Counting the bound states of the well (1 + r)e^(−r)

In the continuum in three dimensions, H = −∇² + V(r) (ħ = 1, mass ½), with V(r) = −40(1 + r)e^(−r). For E = 0, −6 and −14, limit the number N(ℓ) of levels below E with angular momentum ℓ, and the total Σ(2ℓ + 1)N(ℓ).

Limits and their constants are rounded outwards to the digits shown (lower ones down, upper ones up), before being turned into whole counts. The tables' limits and the percentages come from the printed numbers.

In t = ln r, N(ℓ) counts the levels of −d²/dt² − q below −λ², where λ = ℓ + ½ and q = r²(E − V). At E = 0, q = 40r²(1 + r)e^(−r), which peaks at r ≈ 2.7. As q ≤ 72.53 ≤ 9.5², only ℓ ≤ 8 can count (Hardy). Each nodal interval needs its own share of ∫q₊^p dt, where q₊ = max(q, 0) (Bargmann for p = 1, otherwise Glaser–Martin–Grosse–Thirring):
∫q₊ dt = 120, times 1/2, gives N ≤ 60.00/λ
∫q₊² dt = 6000, times 3/16, gives N ≤ 1125/λ³
∫q₊⁴ dt = 352603125/16 ≈ 2.2038×10⁷, times 945/8192, gives N ≤ 2543000/λ⁷
∫√q₊ dt ≈ 20.943, times 2/π, gives N ≤ 13.34, as V is monotonic (Calogero–Cohn)
Solvable wells in t, with y ∝ r^b, give both limits. Morse's c + A(2y − y²) has ⌈(√A − √(λ² − c))/|b| − ½⌉ levels. Pöschl and Teller's c + Ay/(1 + y)² has ⌈(√(A + b²/4) − 2√(λ² − c))/b − ½⌉ levels. A negative count means none. Interval arithmetic proves:
(a) Aimed at ℓ = 6, y = (r/2.6)^(5/4) allows q ≥ −129.88 + 800y/(1 + y)², so N ≥ ⌈22.132 − 8√(λ² + 129.88)/5⌉.
(b) Aimed at ℓ = 0, y = r/3.2 allows q ≥ −12.51 + 74(2y − y²), so N ≥ ⌈8.102 − √(λ² + 12.51)⌉.
(c) Aimed at ℓ = 6, y = (r/2.6)^(5/2) allows q ≤ 9.83 + 260y/(1 + y)², so N ≤ ⌈5.970 − 4√(λ² − 9.83)/5⌉ for λ² > 9.83.
(d) Aimed at ℓ = 0, y = (r/2.6)² allows q ≤ 296y/(1 + y)², so N ≤ ⌈8.117 − λ⌉.
The table has the three integral limits that depend on λ, which are to be rounded down, and the lettered ones, which are to be rounded up. Then come the range that all the limits prove, Calogero and Cohn's included, and the true N from a validated node count.
ℓ | p=1 | p=2 | p=4 | (a) | (b) | (c) | (d) | proved | N
0 | 120 | 9000 | 326000000 | 3.88 | 4.52 | none | 7.62 | 5–8 | 6
1 | 40.0 | 334 | 149000 | 3.74 | 4.26 | none | 6.62 | 5–7 | 6
2 | 24.0 | 72.0 | 4170 | 3.46 | 3.77 | none | 5.62 | 4–6 | 5
3 | 17.2 | 26.3 | 396 | 3.05 | 3.12 | 4.73 | 4.62 | 4–5 | 4
4 | 13.4 | 12.4 | 68.1 | 2.52 | 2.37 | 3.39 | 3.62 | 3–4 | 3
5 | 10.91 | 6.77 | 16.8 | 1.88 | 1.56 | 2.36 | 2.62 | 2–3 | 3
6 | 9.24 | 4.10 | 5.19 | 1.14 | 0.70 | 1.42 | 1.62 | 2 | 2
7 | 8.00 | 2.67 | 1.91 | 0.30 | −0.20 | 0.52 | 0.62 | 1 | 1
8 | 7.06 | 1.84 | 0.80 | −0.62 | −1.11 | −0.35 | −0.38 | 0 | 0
The total, 178, is bracketed by 5 + 15 + 20 + 28 + 27 + 22 + 26 + 15 = 158 and 8 + 21 + 30 + 35 + 36 + 33 + 26 + 15 = 204. For ℓ ≤ 8, Bargmann alone allows 1062, and all the integrals 449. Numerically, as λ rises from ½, N drops at λ ≈ 1.8233, 3.1555, 4.4204, 5.6366, 6.8156 and 7.9646. These have Σλ ≈ 29.8160 and Σλ³ ≈ 1124.77, which are 50% and 99.98% of their Lieb–Thirring limits, 60.00 and 1125.

At E = −6, q = 40r²(1 + r)e^(−r) − 6r², which peaks at r ≈ 1.9 and vanishes at 3.37. As q ≤ 41.03 ≤ 6.5², only ℓ ≤ 5 can count. The integrals are about 52.273, 1486.2, 1757000 and 12.159, so N ≤ 26.14/λ, 278.7/λ³, 202700/λ⁷ and 7.75.
(a) Aimed at ℓ = 4, y = r/1.9 allows q ≥ −32.71 + 72(2y − y²), so N ≥ ⌈7.985 − √(λ² + 32.71)⌉.
(b) Aimed at ℓ = 0, y = (r/2.1)^(3/2) allows q ≥ −0.97 + 37(2y − y²), so N ≥ ⌈3.555 − 2√(λ² + 0.97)/3⌉.
(c) Aimed at ℓ = 4, y = (r/1.8)⁴ allows q ≤ 13.29 + 128y/(1 + y)², so N ≤ ⌈2.373 − √(λ² − 13.29)/2⌉ for λ² > 13.29.
(d) Aimed at ℓ = 0, y = (r/1.5)^(5/2) allows q ≤ 0.13 + 204y/(1 + y)², so N ≤ ⌈5.235 − 4√(λ² − 0.13)/5⌉.
ℓ | p=1 | p=2 | p=4 | (a) | (b) | (c) | (d) | proved | N
0 | 52.3 | 2230 | 26000000 | 2.24 | 2.81 | none | 4.96 | 3–5 | 4
1 | 17.5 | 82.6 | 11900 | 2.07 | 2.35 | none | 4.08 | 3–5 | 3
2 | 10.5 | 17.9 | 333 | 1.74 | 1.76 | none | 3.26 | 2–4 | 3
3 | 7.47 | 6.51 | 31.6 | 1.27 | 1.13 | none | 2.45 | 2–3 | 2
4 | 5.81 | 3.06 | 5.43 | 0.70 | 0.48 | 1.06 | 1.65 | 1–2 | 1
5 | 4.76 | 1.68 | 1.34 | 0.05 | −0.17 | 0.32 | 0.85 | 1 | 1
The total, 62, is bracketed by 3 + 9 + 10 + 14 + 9 + 11 = 56 and 5 + 15 + 20 + 21 + 18 + 11 = 90.

At E = −14, q = 40r²(1 + r)e^(−r) − 14r², which peaks at r ≈ 1.4 and vanishes at 2.22. As q ≤ 18.96 ≤ 4.5², only ℓ ≤ 3 can count. The integrals are about 22.124, 286.96, 71889 and 7.7085, so N ≤ 11.07/λ, 53.81/λ³, 8293/λ⁷ and 4.91.
(a) Aimed at ℓ = 0, y = (r/1.4)^(3/2) allows q ≥ −1.32 + 18(2y − y²), so N ≥ ⌈2.328 − 2√(λ² + 1.32)/3⌉.
(b) Aimed at ℓ = 2, y = (r/1.2)⁴ allows q ≤ 3.23 + 84y/(1 + y)², so N ≤ ⌈1.846 − √(λ² − 3.23)/2⌉ for λ² > 3.23.
(c) Aimed at ℓ = 0, y = (r/1.2)^(5/2) allows q ≤ 0.12 + 84y/(1 + y)², so N ≤ ⌈3.200 − 4√(λ² − 0.12)/5⌉.
ℓ | p=1 | p=2 | p=4 | (a) | (b) | (c) | proved | N
0 | 22.2 | 431 | 1070000 | 1.49 | none | 2.92 | 2–3 | 2
1 | 7.38 | 15.95 | 486 | 1.06 | none | 2.04 | 2–3 | 2
2 | 4.43 | 3.45 | 13.6 | 0.49 | 0.98 | 1.22 | 1 | 1
3 | 3.17 | 1.26 | 1.29 | −0.13 | 0.35 | 0.42 | 0–1 | 1
The total, 20, is bracketed by 2 + 6 + 5 = 13 and 3 + 9 + 5 + 7 = 24.